The anatomy of a DQG certificate for BS, (9e, 8o)

The bond length is set to 1.61 Å. H is the Coulomb Hamiltonian of 9 electrons in the 8 natural orbitals of a ²A₁ CASSCF/def2-SVP solution, with 6 inner orbitals (4 a₁, 1 b₁, 1 b₂) kept full. This finite model is defined by its integrals in double precision, and its lower bounds say nothing about the continuum.

Orbitals (C2v labels; main atomic weights):
1 (a₁): mainly s (σ); S 3s 79%, B 2p 12%
2 (a₁): σ; S 3p 67%, B 2s 22%
3 (b₁), 4 (b₂): π; S 3p 72%, B 2p 27%
5 (a₁): σ on B; B 2p 50%, B 2s 46%
6 (b₁), 7 (b₂): π*; B 2p 68%, S 3p 27%
8 (a₁): σ*; S 3p 27%, B 2p 22%, B 2s 17%, non-valence 21%

The determinant Φ with occupations |22221000⟩ and unpaired spins up lies at −422.0141 hartree. E is H's lowest doublet eigenvalue, in millihartree (mEh) from there, and −E will be called the correlation energy. Which spin and symmetry blocks of the D, Q and G conditions carry the lower bound, and which squares hold its slack?

Energy bounds are rounded outwards (lower ones down, upper ones up). The gaps and percentages that follow come from the printed numbers, except the channels' shares in Φ and Ψ, which are rounded to add up to 100%.

⟨H⟩ is linear in the one- and two-electron density matrices (the moments), so its minimum under conditions that every state obeys is a lower bound, here certified in interval arithmetic. The minimizing moments are called the optimum. With annihilators a, occupations n = a†a and their total N, ⟨B†B⟩ ≥ 0 for any linear combination B of monomials aa (D), a†a† (Q) or a†a (G). For aaa (T1) or a†aa (T2), the three-electron terms cancel in ⟨B†B + BB†⟩ ≥ 0. T2′ is ⟨B†B + CC†⟩ ≥ 0, where C is of type a†aa and B adds single annihilators to it. The moments are averaged over the doublet (Φ's and Ψ's below, too), and obey the sum rules ⟨S²⟩ = 3/4 and ⟨X(N − 9)⟩ = 0 for X = 1 or a†a. So the 9 electrons form 12 singlet and 24 triplet pairs, and the 7 holes 15/2 and 27/2. The singlet operators are P(p,q) = (a_p↑a_q↓ + a_q↑a_p↓)/√2, P(p,p) = a_p↑a_p↓ and C(p,q) = (a†_p↑a_q↑ + a†_p↓a_q↓)/√2, and the triplets are represented by R(p,q) = a_p↑a_q↑ and M(p,q) = a†_p↑a_q↓. Each condition thus splits into a singlet and a triplet channel, which are matrices with a row for each operator.

Full CI (616 ²A₁ functions) gives a state Ψ with the leading weights |22221000⟩ 0.919, |22111110⟩ 0.015, |22021200⟩ 0.010, |22201020⟩ 0.010, |22121100⟩ 0.0066, |22211010⟩ 0.0066 and occupations 1.996, 1.967, 1.944, 1.944, 1.003, 0.062, 0.062, 0.024. Ψ proves E ≤ −85.425 and is numerically exact, so a lower bound's gap to that is its own slack. DQG gives E ≥ −104.78 in 0.09 s, a gap of 19.355 mEh, or 23% of the correlation energy.

The multipliers found write H − L = Σ w B†B, with L the bound and w ≥ 0 in mEh, up to the sum rules and the spin average. So in Φ the squares add up to −L = 104.78 mEh. These are the largest, with the leading terms of each normalized B (all such details are uncertified).
block | terms of B that annihilate Φ | its other terms | w | ⟨B†B⟩ in Φ | product
G singlet A₁ | 0.57 C(2,8) + 0.41 C(3,6) + 0.41 C(4,7) + … | −0.30 C(5,5) + 0.16 C(6,3) + 0.16 C(7,4) + 0.10 C(8,2) − 0.06 C(5,2) + … | 964 | 0.065 | 62.7
Q singlet A₁ | 0.67 P†(1,1) − 0.54 P†(1,2) + 0.38 P†(2,2) + … | 0.07 P†(6,6) + 0.07 P†(7,7) + 0.07 P†(8,8) − 0.03 P†(5,8) | 534 | 0.014 | 7.48
D singlet A₁ | 0.81 P(8,8) + 0.38 P(6,6) + 0.38 P(7,7) + … | 0.11 P(2,2) + 0.07 P(3,3) + 0.07 P(4,4) + 0.05 P(1,1) + 0.03 P(2,5) + … | 210 | 0.026 | 5.46
G triplet A₁ | 0.73 M(1,8) + 0.36 M(8,8) + 0.31 M(2,2) + … | −0.05 M(6,3) − 0.05 M(7,4) − 0.04 M(8,1) + 0.03 M(5,5) − 0.02 M(8,2) + … | 574 | 0.0076 | 4.36
That is 76% of the sum.

In Ψ they add up to the gap, and the bound would be exact if every B annihilated Ψ. These are the largest there.
block | terms of B that annihilate Φ | its other terms | w | ⟨B†B⟩ in Ψ | product
G singlet A₁ | 0.57 C(2,8) + 0.41 C(3,6) + 0.41 C(4,7) + … | −0.30 C(5,5) + 0.16 C(6,3) + 0.16 C(7,4) + 0.10 C(8,2) − 0.06 C(5,2) + … | 964 | 0.0021 | 2.02
G triplet A₁ | 0.73 M(1,8) + 0.36 M(8,8) + 0.31 M(2,2) + … | −0.05 M(6,3) − 0.05 M(7,4) − 0.04 M(8,1) + 0.03 M(5,5) − 0.02 M(8,2) + … | 574 | 0.0014 | 0.804
Q singlet A₁ | 0.67 P†(1,1) − 0.54 P†(1,2) + 0.38 P†(2,2) + … | 0.07 P†(6,6) + 0.07 P†(7,7) + 0.07 P†(8,8) − 0.03 P†(5,8) | 534 | 0.0015 | 0.801
G singlet B₁ | 0.56 C(6,8) + 0.50 C(1,6) + 0.34 C(3,8) + … | 0.04 C(5,3) + 0.04 C(6,5) + 0.03 C(8,3) − 0.03 C(6,2) + 0.02 C(6,1) | 280 | 0.0028 | 0.784
That is 23% of the sum.

Each channel's share of those two sums, over all its squares before rounding, and the bound without it:
channel | rows | in Φ | in Ψ | E ≥ without it | factor on the gap
D singlet | 36 | 8% | 12% | −111.2 | ×1.33
D triplet | 28 | < 1% | 3% | −105.01 | ×1.01
Q singlet | 36 | 11% | 14% | −123.7 | ×1.98
Q triplet | 28 | < 1% | 3% | −105.5 | ×1.04
G singlet | 64 | 69% | 44% | −597 | ×26.4
G triplet | 64 | 12% | 24% | −112.1 | ×1.38

Without the G singlet, the optimum violates G, for example on orbitals 3, 4 [π] and 6, 7 [π*]. Take B₁ = a†₇↑a₄↑, B₂ = a†₇↓a₄↓ and B₃ = a†₃↑a₆↑.
rounded mean of | Ψ | optimum
B₁†B₁ = n₄↑(1−n₇↑) = n₄↑ − n₄↑n₇↑ | 0.965 | 0.789
B₂†B₂ = n₄↓(1−n₇↓) = n₄↓ − n₄↓n₇↓ | 0.965 | 0.789
B₃†B₃ = (1−n₃↑)n₆↑ = n₆↑ − n₃↑n₆↑ | 0.024 | 0.159
B₁†B₂ = a†₄↑a₇↑a†₇↓a₄↓ = −a†₄↑a†₇↓a₇↑a₄↓ | 0.009 | 0.009
B₁†B₃ = a†₄↑a₇↑a†₃↑a₆↑ = a†₃↑a†₄↑a₇↑a₆↑ | −0.045 | −0.393
B₂†B₃ = a†₄↓a₇↓a†₃↑a₆↑ = a†₃↑a†₄↓a₇↓a₆↑ | −0.069 | −0.361
For B = B₁ + B₂ + 2B₃, the last column gives ⟨B†B⟩ = 0.789 + 0.789 + 4×0.159 + 2×0.009 − 4×0.393 − 4×0.361 = −0.784, against 1.588 in Ψ.

Without the Q singlet, the optimum violates Q, for example on orbital 5 [σ on B]. For B = a†₅↑a†₅↓, B†B = (1−n₅↑)(1−n₅↓) = 1 − n₅↑ − n₅↓ + n₅↑n₅↓ has the mean 0.003 in Ψ, but −0.056 in that optimum.

Without the G triplet, the optimum violates G, for example on orbitals 2 [σ] and 8 [σ*]. Take B₁ = a†₈↑a₈↓ and B₂ = a†₂↑a₂↓.
rounded mean of | Ψ | optimum
B₁†B₁ = (1−n₈↑)n₈↓ = n₈↓ − n₈↑n₈↓ | 0.008 | −0.001
B₂†B₂ = (1−n₂↑)n₂↓ = n₂↓ − n₂↑n₂↓ | 0.010 | −0.003
B₁†B₂ = a†₈↓a₈↑a†₂↑a₂↓ = a†₂↑a†₈↓a₈↑a₂↓ | −0.006 | −0.011
The last column's −0.003 for B₂ is already impossible, and the cross term makes it worse. For B = B₁ + B₂, ⟨B†B⟩ = −0.001 − 0.003 − 2×0.011 = −0.026, against 0.006 in Ψ.

Without the D singlet, the optimum violates D, for example on orbitals 5 [σ on B] and 6 [π*]. Take B₁ = a₅↓a₅↑ and B₂ = a₆↓a₆↑.
rounded mean of | Ψ | optimum
B₁†B₁ = n₅↑n₅↓ | 0.006 | 0.041
B₂†B₂ = n₆↑n₆↓ | 0.015 | 0.028
B₁†B₂ = a†₅↑a†₅↓a₆↓a₆↑ | 0.000 | −0.062
In the last column the cross term's size exceeds the Cauchy–Schwarz limit √(0.041×0.028) = 0.034. For B = B₁ + B₂, ⟨B†B⟩ = 0.041 + 0.028 − 2×0.062 = −0.055, against 0.021 in Ψ.

Without the Q triplet, the optimum violates Q, for example on orbitals 3, 4 [π] and 6, 7 [π*]. Take B₁ = a†₆↑a†₇↑ and B₂ = a†₃↑a†₄↑.
rounded mean of | Ψ | optimum
B₁†B₁ = (1−n₆↑)(1−n₇↑) = 1 − n₆↑ − n₇↑ + n₆↑n₇↑ | 0.9415 | 0.9395
B₂†B₂ = (1−n₃↑)(1−n₄↑) = 1 − n₃↑ − n₄↑ + n₃↑n₄↑ | 0.0032 | 0.0012
B₁†B₂ = a₇↑a₆↑a†₃↑a†₄↑ = a†₃↑a†₄↑a₇↑a₆↑ | −0.0445 | −0.0545
In the last column the cross term's size exceeds the Cauchy–Schwarz limit √(0.9395×0.0012) = 0.0336. For B = B₁ + 12B₂, ⟨B†B⟩ = 0.9395 + 144×0.0012 − 24×0.0545 = −0.1957, against 0.3343 in Ψ.

Dropping a single symmetry block of G gives these lower bounds, and factors on the gap.
symmetry | rows | singlet | triplet
A₁ | 24 | −578 (×25.4) | −111.7 (×1.36)
A₂ | 8 | −108.4 (×1.19) | −105.09 (×1.02)
B₁ | 16 | −109.6 (×1.25) | −105.43 (×1.03)
B₂ | 16 | −109.6 (×1.25) | −105.43 (×1.03)

Adding three-index channels to DQG, one at a time:
added | rows | E ≥ | gap closed | seconds
T1 doublet | 168 | −94.66 | 52% | 0.2
T1 quartet | 56 | −102.69 | 11% | 0.1
T2′ doublet | 520 | −86.899 | 92% | 1.7
T2′ quartet | 224 | −95.14 | 50% | 0.4
all four | 968 | −86.886 | 92% | 2.3